Sharing the kinetic energy among the terms of the potential 2√r + 0.5r + r⁶

In the continuum in three dimensions, H = −∇² + V(r) (ħ = 1, mass ½), with V(r) = 2√r + 0.5r + r⁶. Bound the lowest level E for ℓ = 1, ℓ = 3 and ℓ = 5 by splitting H into three one-term problems. Errors, in brackets, are relative to the kinetic energy.

Bounds are rounded outwards (lower ones down, upper ones up), and the scaled levels ε are rounded down. Errors come from the printed numbers.

Give each term a share x of T = −∇². The lowest level of a sum is at least the sum of the lowest levels, which by scaling are 2^(4/5) x^(1/5) ε for 2√r, 0.5^(2/3) x^(1/3) ε for 0.5r and x^(3/4) ε for r⁶. Each ε is the level for coefficients of unit size. It depends on λ, where the centrifugal term is (λ² − ¼)/r². Validated node counts bound ε from below. The best shares make ⟨T⟩ equal in the pieces' own ground states. Next, λ²/r² can have its own shares y, so that a piece's kinetic part is proportional to x(−d²/dr² − 1/(4r²)) + yλ²/r², and its own λ is λ√(y/x). The best y make the pieces agree on ⟨1/r²⟩ too. Moments are uncertified, as is a piece's slack, which is its energy in the true state minus its lowest level. Errors are measured from the middle of the true level's interval.

For ℓ = 1, λ = 1.5, and the true level has 10.8801 < E < 10.8802, ⟨T⟩ ≈ 6.54 and ⟨1/r²⟩ ≈ 1.59. With ε = 2.30049, 3.36125 and 8.46549, equal shares give 3.215 + 1.468 + 3.714, or E ≥ 8.39 (38%), and ⟨T⟩ ≈ 1.93, 1.47 and 8.36. Shares 0.0726, 0.0355 and 0.8919 give 2.3705 + 0.6959 + 7.7694, or E ≥ 10.835 (0.69%), with ⟨T⟩ ≈ 6.53, 6.53 and 6.53, and ⟨1/r²⟩ ≈ 1.89, 1.83 and 1.55. With both kinds of share:
term | x | y | own λ | ε | level | ⟨1/r²⟩ | share of slack
2√r | 0.041 | 0.0998 | 2.3403 | 2.60534 | 2.3947 | 1.59 | 66%
0.5r | 0.023 | 0.0467 | 2.1374 | 3.93816 | 0.7055 | 1.59 | 28%
r⁶ | 0.936 | 0.8535 | 1.4324 | 8.16096 | 7.7660 | 1.59 | 6%
This sums to E ≥ 10.866 (0.22%), so y removes 69% of the error. The radial function r exp(−½(r/b)²) has ⟨H⟩ ≈ 2.5/b² + 2.41979√b + 0.752253b + 39.375b⁶. At b = 0.609 that is 6.741 + 1.888 + 0.458 + 2.009, so E ≤ 11.10 (3.4%). The radial function r exp(−½(r/b)^2.6) has ⟨H⟩ ≈ 4.03501/b² + 2.1743√b + 0.604264b + 8.32792b⁶. At b = 0.785 that is 6.5479 + 1.9264 + 0.4743 + 1.9487, so E ≤ 10.898 (0.27%).

For ℓ = 3, λ = 3.5, and the true level has 21.64741 < E < 21.64742, ⟨T⟩ ≈ 14.4 and ⟨1/r²⟩ ≈ 0.854. With ε = 2.95445, 5.05092 and 18.9027, equal shares give 4.13 + 2.21 + 8.29, or E ≥ 14.6 (49%), and ⟨T⟩ ≈ 2.48, 2.21 and 18.7. Shares 0.037, 0.02 and 0.943 give 2.6604 + 0.8637 + 18.0887, or E ≥ 21.612 (0.25%), with ⟨T⟩ ≈ 14.4, 14.4 and 14.4, and ⟨1/r²⟩ ≈ 0.956, 0.941 and 0.849. With both kinds of share:
term | x | y | own λ | ε | level | ⟨1/r²⟩
2√r | 0.017 | 0.0451 | 5.7007 | 3.48594 | 2.68679 | 0.854
0.5r | 0.011 | 0.0239 | 5.1591 | 6.25923 | 0.87693 | 0.854
r⁶ | 0.972 | 0.931 | 3.4254 | 18.4676 | 18.07841 | 0.854
This sums to E ≥ 21.6421 (0.037%), so y removes 85% of the error. The radial function r³ exp(−½(r/b)^2.7) has ⟨H⟩ ≈ 8.68689/b² + 2.442√b + 0.753868b + 20.6113b⁶. At b = 0.777 that is 14.3887 + 2.1526 + 0.5858 + 4.5356, so E ≤ 21.663 (0.11%).

For ℓ = 5, λ = 5.5, and the true level has 34.66787 < E < 34.66788, ⟨T⟩ ≈ 24.0 and ⟨1/r²⟩ ≈ 0.638. With ε = 3.44244, 6.49301 and 31.7192, equal shares give 4.81 + 2.84 + 13.91, or E ≥ 21.5 (55%), and ⟨T⟩ ≈ 2.89, 2.84 and 31.3. Shares 0.0236, 0.0135 and 0.9629 give 2.8332 + 0.9740 + 30.8325, or E ≥ 34.639 (0.12%), with ⟨T⟩ ≈ 24.0, 24.0 and 24.0, and ⟨1/r²⟩ ≈ 0.693, 0.686 and 0.636. With both kinds of share:
term | x | y | own λ | ε | level | ⟨1/r²⟩
2√r | 0.0095 | 0.0273 | 9.3236 | 4.16217 | 2.85554 | 0.637
0.5r | 0.0065 | 0.0154 | 8.4658 | 8.37769 | 0.98494 | 0.639
r⁶ | 0.984 | 0.9573 | 5.4249 | 31.1997 | 30.82455 | 0.638
This sums to E ≥ 34.6650 (0.012%), so y removes 90% of the error. The radial function r⁵ exp(−½(r/b)^2.7) has ⟨H⟩ ≈ 13.62061/b² + 2.63323√b + 0.873341b + 42.3398b⁶. At b = 0.753 that is 24.0219 + 2.2850 + 0.6576 + 7.7182, so E ≤ 34.683 (0.063%).